Ising model on the pyrochlore lattice, with J₁, J₂, J₃′ and h

The infinite pyrochlore lattice has sites (0,0,0), (1,1,0), (1,0,1), (0,1,1), repeated with periods (2,2,0), (2,0,2) and (0,2,2), with metric R² = x² + y² + z². Each site has a spin σ = ±1, and H = Σ J σᵢσⱼ − Σ h σᵢ, counting each pair once, with couplings labelled by symmetry class.

class | R² | example | pairs per site
1 | 2 | (0,0,0) to (1,1,0) | 3
2 | 6 | (0,0,0) to (2,−1,1) | 6
3′ | 8 | (0,0,0) to (2,2,0), a site at its midpoint | 3

Bound the ground-state energy per site, E₀, for (J₁, J₂, J₃′, h) = (3, −1, 1, 10), (5, 1, −1, 1), (5, 4, 5, 2), (3, 3, 1, 1), (6, 1, 1, 14), (−6, 3, 5, 33), (3, 2, 1, 9), (−1, 1, 1, 1) and (−3, −2, 3, 3).

With spatial averages M = ⟨σ⟩ and C = ⟨σᵢσⱼ⟩, the energy per site is E = 3J₁C₁ + 6J₂C₂ + 3J₃′C₃′ − hM. An inequality that holds in every state of a small cluster can be averaged over all the cluster's symmetry images. That makes it a linear constraint on these moments in any configuration, periodic or not. Below, a, b, c, … are the values on a cluster's sites, in order, and brackets give the classes of their pairs. Each step adds a constraint that the last optimum violates, and minimizes E again. The steps were picked from a wider search, with the final certificate known.

For (3, −1, 1, 10), E = −10M + 9C₁ − 6C₂ + 3C₃′. Term by term, E ≥ −28 at the moments (M, C₁, C₂, C₃′) = (1, −1, 1, −1).
On the pair a (0,0,0), b (1,1,0) [in class 1], L₁ = ⟨(1−a)(1−b)⟩ = 1 − 2M + C₁ ≥ 0. It was −2 at the last optimum; now linear programming gives E ≥ −18 at (0, −1, 1, −1).
On the triangle a (0,0,0), b (1,1,0), c (2,−1,1) [ab in class 1; ac, bc in 2], ⟨(a+b−c)²⟩ = 3 + 2C₁ − 4C₂ ≥ 1, as the sum is odd, so L₂ = 1 + C₁ − 2C₂ ≥ 0. It was −2; now E ≥ −12 at (0, −1, 0, −1).
On (0,0,0), (1,1,0), (2,2,0) [ab, bc in 1; ac in 3′], (a+b+c)² ≥ 1 gives L₃ = 1 + 2C₁ + C₃′ ≥ 0. It was −2; now E ≥ −11 at (1/2, 0, 1/2, −1).
On (0,0,0), (2,2,0) [in class 3′], L₄ = ⟨(1−a)(1−b)⟩ = 1 − 2M + C₃′ ≥ 0. It was −1; now E ≥ −28/3 at (1/3, −1/3, 1/3, −1/3).
On the regular tetrahedron a (0,0,0), b (1,1,0), c (1,0,1), d (0,1,1) [all pairs in class 1], ⟨(a+b+c+d−1)²⟩ = 5 − 8M + 12C₁ ≥ 1, so L₅ = 1 − 2M + 3C₁ ≥ 0. It was −2/3; now E ≥ −8 at (1/2, 0, 1/2, 0).
The certificate is E + 8 = 3L₂ + 3L₄ + 2L₅, in which no term is negative. From above, a search of periodic cells suggests σ = −1 only at (0,0,0), (2,3,1), (3,1,2), (1,2,3), with periods (4,0,0), (0,4,0), (0,0,4) (16-site cell). Per cell 24 of 48, 24 of 96 and 24 of 48 pairs are antiparallel, which matches the optimum, so E₀ = −8.
Relative to the ordering energy (a uniformly random configuration’s energy minus this one’s), 8, the gap went 250%, 125%, 50%, 38%, 17%, 0, and dropping one constraint reopens it to 45% (L₂), 38% (L₄) or 17% (L₅). The simpler choice of σ = −1 only where 2x + y ≡ 0, 3 mod 4 (8-site cell) has moments (0, −1/3, 1/3, −1/3), so the certificate's nonzero term is L₄ = 2/3, and it lies 3·(2/3) = 2 above the lower bound.

For (5, 1, −1, 1), E = −M + 15C₁ + 6C₂ − 3C₃′. With L₁ to L₅, E ≥ −23 at (−1, −1, −1, 1).
On (0,0,0), (1,1,0), (1,0,1) [all pairs in class 1], (a+b+c)² ≥ 1 gives L₆ = 1 + 3C₁ ≥ 0. It was −2; now E ≥ −14 at (0, −1/3, −1, 1).
On (2,2,0), (1,0,1), (3,1,2) [all pairs in class 2], (a+b+c)² ≥ 1 gives L₇ = 1 + 3C₂ ≥ 0. It was −2; now E ≥ −10 at (0, −1/3, −1/3, 1).
The certificate is E + 10 = (1/2)L₅ + (9/2)L₆ + 2L₇ + 3(1 − C₃′). Take σ = −1 only where z ≡ 0 mod 2 (4-site cell). Per cell 8 of 12, 16 of 24 and 0 of 12 pairs are antiparallel, which matches the optimum, so E₀ = −10.
Relative to the ordering energy, 10, the gap went 130%, 40%, 0, and dropping one constraint reopens it to 3.3% (L₅), 90% (L₆) or 40% (L₇). For general couplings the multipliers are h/2 on L₅, (2J₁ − h)/2 on L₆, 2J₂ on L₇ and −3J₃′ on (1 − C₃′). Varying h alone, the proof holds for 0 ≤ h ≤ 10.

For (5, 4, 5, 2), E = −2M + 15C₁ + 24C₂ + 15C₃′. With L₁ to L₇, E ≥ −23 at (0, 0, −1/3, −1).
On (0,0,0), (2,2,0), (1,0,1) [ac in 1; bc in 2; ab in 3′], (a+b+c)² ≥ 1 gives L₈ = 1 + C₁ + C₂ + C₃′ ≥ 0. It was −1/3; now E ≥ −37/2 at (1/4, −1/6, −1/3, −1/2).
On the rectangle a (2,1,−1), b (0,0,0), c (2,2,0), d (0,1,1) [ac, bd in 1; ab, cd in 2; ad, bc in 3′], ⟨(a+b+c+d−1)²⟩ = 5 − 8M + 4C₁ + 4C₂ + 4C₃′ ≥ 1, so L₉ = 1 − 2M + C₁ + C₂ + C₃′ ≥ 0. It was −1/2; now E ≥ −18 at (0, −1/3, −1/3, −1/3).
On a (2,1,−1), b (0,0,0), c (2,2,0), d (1,0,1), e (0,1,1) [ac, bd, be, de in 1; ab, ad, cd, ce in 2; ae, bc in 3′], ⟨(a+b+c+d+e)²⟩ = 5 + 8C₁ + 8C₂ + 4C₃′ ≥ 1, so L₁₀ = 1 + 2C₁ + 2C₂ + C₃′ ≥ 0. It was −2/3, but (0, 1/3, −1/3, −1) still reaches −18.
On a (2,1,−1), b (0,0,0), c (1,1,0), d (2,2,0), e (0,1,1) [ac, ad, bc, be, cd, ce in 1; ab, de in 2; ae, bd in 3′], ⟨(a+b−c+d+e)²⟩ = 5 − 4C₁ + 4C₂ + 4C₃′ ≥ 1, so L₁₁ = 1 − C₁ + C₂ + C₃′ ≥ 0. It was −2/3; now E ≥ −15 at (0, 0, 0, −1).
The certificate is E + 15 = (1/2)L₄ + (1/2)L₉ + (19/2)L₁₀ + (9/2)L₁₁. Take σ = −1 only at (0,0,0), (−2,2,0), (3,3,0), (1,0,1), (0,1,1), (3,2,1), (2,3,1), (0,−2,2), (1,−1,2), (−2,0,2), (−1,1,2), (0,−1,3), (−1,0,3), (2,1,3), (1,2,3), (1,1,4), with periods (4,4,0), (4,0,4), (0,4,4) (32-site cell). Per cell 48 of 96, 96 of 192 and 96 of 96 pairs are antiparallel, which matches the optimum, so E₀ = −15.
Relative to the ordering energy, 15, the gap went 53%, 23%, 20%, 20%, 0, and dropping one constraint reopens it to 0.74% (L₉), 20% (L₁₀) or 20% (L₁₁). Dropping just L₄ costs nothing. As M = (1/2)L₄ − L₉ + (1/2)L₁₀, any configuration within ε of E₀ has −2ε ≤ M ≤ ε.

For (3, 3, 1, 1), E = −M + 9C₁ + 18C₂ + 3C₃′. With L₁ to L₁₁, E ≥ −8 at (0, −1/3, −1/3, 1/3).
On a (2,1,−1), b (1,2,−1), c (0,0,0), d (1,1,0), e (2,2,0), f (1,0,1), g (0,1,1) [ab, ad, ae, bd, be, cd, cf, cg, de, df, dg, fg in 1; ac, af, bc, bg, ef, eg in 2; ag, bf, ce in 3′], ⟨(a+b+c+d+e+f+g)²⟩ = 7 + 24C₁ + 12C₂ + 6C₃′ ≥ 1, so L₁₂ = 1 + 4C₁ + 2C₂ + C₃′ ≥ 0. It was −2/3; now E ≥ −43/6 at (1/6, 0, −1/3, −1/3).
On the octahedron a (2,1,−1), b (1,2,−1), c (0,0,0), d (2,2,0), e (1,0,1), f (0,1,1) [ab, ad, bd, ce, cf, ef in 1; ac, ae, bc, bf, de, df in 2; af, be, cd in 3′], ⟨(a+b+c+d+e+f−1)²⟩ = 7 − 12M + 12C₁ + 12C₂ + 6C₃′ ≥ 1, so L₁₃ = 1 − 2M + 2C₁ + 2C₂ + C₃′ ≥ 0. It was −1/3; now E ≥ −7 at (0, 0, −1/3, −1/3).
The certificate is E + 7 = 4L₇ + L₁₀ + (3/2)L₁₂ + (1/2)L₁₃. Take σ = −1 only at (0,2,−2), (1,3,−2), (0,0,0), (1,1,0), (−2,2,0), (3,3,0), (1,0,1), (0,1,1), (3,2,1), (−2,3,1), (−2,0,2), (3,1,2), (−1,0,3), (2,1,3), (1,2,3), (0,3,3), with periods (0,4,0), (4,0,4), (4,0,−4) (32-site cell). Per cell 48 of 96, 128 of 192 and 64 of 96 pairs are antiparallel, which matches the optimum, so E₀ = −7.
Relative to the ordering energy, 7, the gap went 14%, 2.4%, 0, and dropping one constraint reopens it to 114% (L₇), 1.9% (L₁₀), 14% (L₁₂) or 2.4% (L₁₃). The simpler choice of σ = −1 only where z ≡ 0 mod 2 (4-site cell) has moments (0, −1/3, −1/3, 1), so the certificate's nonzero terms are L₁₀ = 2/3 and L₁₃ = 2/3, and it lies 2/3 + (1/2)·(2/3) = 1 above the lower bound.

For (6, 1, 1, 14), E = −14M + 18C₁ + 6C₂ + 3C₃′. With L₁ to L₁₃, E ≥ −7 at (1/2, 0, −1/3, 2/3).
On (0,0,0), (2,−1,1) [in class 2], L₁₄ = ⟨(1−a)(1−b)⟩ = 1 − 2M + C₂ ≥ 0. It was −1/3, but (1/2, 0, 0, 0) still reaches −7.
On the sites of L₁₂, ⟨(a+b+c+d+e+f+g−2)²⟩ = 11 − 28M + 24C₁ + 12C₂ + 6C₃′ ≥ 1, so L₁₅ = 5 − 14M + 12C₁ + 6C₂ + 3C₃′ ≥ 0. It was −2; now E ≥ −45/7 at (1/7, −5/21, −1/3, 13/21).
On the sites of L₁₂, ⟨(a+b+c+2d+e+f+g−1)²⟩ = 11 − 16M + 36C₁ + 12C₂ + 6C₃′ ≥ 1, so L₁₆ = 5 − 8M + 18C₁ + 6C₂ + 3C₃′ ≥ 0. It was −4/7; now E ≥ −31/5 at (1/5, −1/5, −1/3, 11/15).
The certificate is E + 31/5 = (6/5)L₅ + (3/5)L₁₅ + (2/5)L₁₆. Take σ = −1 only at (1,0,−3), (1,3,−2), (0,0,0), (1,1,0), (1,3,2), (0,3,3), (1,0,5), (0,1,5), with periods (2,2,0), (2,−2,0), (2,0,10) (20-site cell). Per cell 36 of 60, 72 of 120 and 16 of 60 pairs are antiparallel, and the moments are (1/5, −1/5, −1/5, 7/15), so E₀ = −31/5.
Relative to the ordering energy, 31/5, the gap went 13%, 13%, 3.7%, 0, and dropping one constraint reopens it to 13% (L₅), 13% (L₁₅) or 3.7% (L₁₆). The simpler choice of σ = −1 only at (0,0,0), (0,1,1), (0,3,3), (1,1,4), with periods (2,2,0), (2,−2,0), (2,0,6) (12-site cell) has moments (1/3, −1/9, 0, 1/3), so the certificate's nonzero term is L₁₆ = 4/3, and it lies (2/5)·(4/3) = 8/15 above the lower bound.

For (−6, 3, 5, 33), E = −33M − 18C₁ + 18C₂ + 15C₃′. With L₁ to L₁₆, E ≥ −69/2 at (1/2, 1, 0, 0).
On the sites of L₃, (a−b+c)² ≥ 1 gives L₁₇ = 1 − 2C₁ + C₃′ ≥ 0. It was −1; now E ≥ −28 at (1/3, 1/3, −1/3, −1/3).
On a (4,0,0), b (1,1,0), c (2,2,0), d (1,0,1), e (3,1,2) [bc, bd in 1; ae, cd, ce, de in 2; ac, be in a further class 3, with R² = 8; ab, ad in a further class 4, with R² = 10], ⟨(a−b+2c+d+2e−2)²⟩ = 15 − 20M − 6C₁ + 20C₂ ≥ 1, so L₁₈ = 7 − 10M − 3C₁ + 10C₂ ≥ 0. It was −2/3; now E ≥ −618/23 at (7/23, 7/23, −7/23, −9/23).
On the sites of L₁₂, ⟨(a+b+c−2d+e+f+g−1)²⟩ = 11 − 8M − 12C₁ + 12C₂ + 6C₃′ ≥ 1, so L₁₉ = 5 − 4M − 6C₁ + 6C₂ + 3C₃′ ≥ 0. It was −24/23; now E ≥ −51/2 at (1/2, 1/2, 0, 0).
The certificate is E + 51/2 = 6L₄ + (27/4)L₁₄ + (27/8)L₁₇ + (15/8)L₁₉. Take σ = −1 only at (0,0,0), (3,3,0), (3,0,3), (0,3,3), with periods (4,0,0), (0,4,0), (0,0,4) (16-site cell). Per cell 12 of 48, 48 of 96 and 24 of 48 pairs are antiparallel, which matches the optimum, so E₀ = −51/2.
Relative to the ordering energy, 51/2, the gap went 35%, 9.8%, 5.4%, 0, and dropping one constraint reopens it to 7.8% (L₄), 2.8% (L₁₄), 7.6% (L₁₇) or 5.4% (L₁₉). For general couplings the multipliers are (3J₁ + 6J₃′)/2 on L₄, (3h − 9J₁ − 12J₂ − 18J₃′)/4 on L₁₄, (3h − 21J₁ − 36J₂ − 18J₃′)/8 on L₁₇ and (3J₁ + 12J₂ + 6J₃′ − h)/8 on L₁₉. Varying h alone, the proof holds for 24 ≤ h ≤ 48. Above 48 the structure is beaten by σ = +1 everywhere, with moments (1, 1, 1, 1).

For (3, 2, 1, 9), E = −9M + 9C₁ + 12C₂ + 3C₃′. With L₁ to L₁₉, E ≥ −41/7 at (1/7, −1/7, −1/3, 5/21).
The certificate is E + 41/7 = 2L₇ + (3/14)L₁₂ + (3/2)L₁₃ + (3/7)L₁₅. Take σ = −1 only where z ≡ 0 mod 3 (12-site cell). Per cell 16 of 36, 48 of 72 and 16 of 36 pairs are antiparallel, and the moments are (1/3, 1/9, −1/3, 1/9), so −41/7 ≤ E₀ ≤ −17/3. The gap, (3/14)·(8/9) = 4/21, comes from L₁₂ = 8/9. The search did not close it.
Relative to the ordering energy, 17/3, the gap is 3.4%, and dropping one constraint widens it to 32% (L₇), 11% (L₁₃) or 12% (L₁₅). Dropping just L₁₂ costs nothing. The simpler choice of σ = −1 only where z ≡ 0 mod 2 (4-site cell) has moments (0, −1/3, −1/3, 1), so the certificate's nonzero terms are L₁₃ = 2/3 and L₁₅ = 2, and it lies (3/2)·(2/3) + (3/7)·2 = 13/7 above the lower bound.

For (−1, 1, 1, 1), E = −M − 3C₁ + 6C₂ + 3C₃′. With L₁ to L₁₉, E ≥ −37/9 at (1/9, 5/27, −1/3, −13/27).
On the sites of L₁₂, ⟨(a+b+c−d+e+f+g)²⟩ = 7 + 12C₂ + 6C₃′ ≥ 1, so L₂₀ = 1 + 2C₂ + C₃′ ≥ 0. It was −4/27; now E ≥ −4 at (0, 1/3, −1/3, −1/3).
The certificate is E + 4 = (1/2)L₇ + (3/4)L₁₇ + (1/4)L₁₉ + (3/2)L₂₀. Take σ = −1 only where y ≡ 0, 3 mod 4 (8-site cell). Per cell 8 of 24, 32 of 48 and 16 of 24 pairs are antiparallel, which matches the optimum, so E₀ = −4.
Relative to the ordering energy, 4, the gap went 2.8%, 0, and dropping one constraint reopens it to 25% (L₇), 6.7% (L₁₉) or 2.8% (L₂₀). Dropping just L₁₇ costs nothing. For general couplings the multipliers are (4J₂ − 2J₁ − 4J₃′ − h)/2 on L₇, (−6J₁ − 3h)/4 on L₁₇, h/4 on L₁₉ and (3J₁ + 6J₃′)/2 on L₂₀. Varying h alone, the proof holds for 0 ≤ h ≤ 2. Above 2 the structure is beaten by σ = −1 only where 3x − z ≡ 0, 1, 7, 8 mod 10 (20-site cell), with moments (1/5, 1/5, −1/3, −1/3).

For (−3, −2, 3, 3), E = −3M − 9C₁ − 12C₂ + 9C₃′. With L₁ to L₂₀, E ≥ −15 at (1, 1, 1, 1).
The certificate is E + 15 = 6L₂ + (3/2)L₄ + (15/2)L₁₇. Take σ = +1 everywhere. Per cell 0 of 12, 0 of 24 and 0 of 12 pairs are antiparallel, which matches the optimum, so E₀ = −15.
Relative to the ordering energy, 15, dropping one constraint reopens the gap to 40% (L₂), 8.0% (L₄) or 100% (L₁₇). For general couplings the multipliers are 3J₁ + 6J₃′ − h on L₂, h/2 on L₄, (6J₃′ − h)/2 on L₁₇ and 2h − 6J₁ − 6J₂ − 12J₃′ on (1 − C₂). Varying h alone, the proof holds for 3 ≤ h ≤ 9.

The searches whose results were kept took 0.8 s.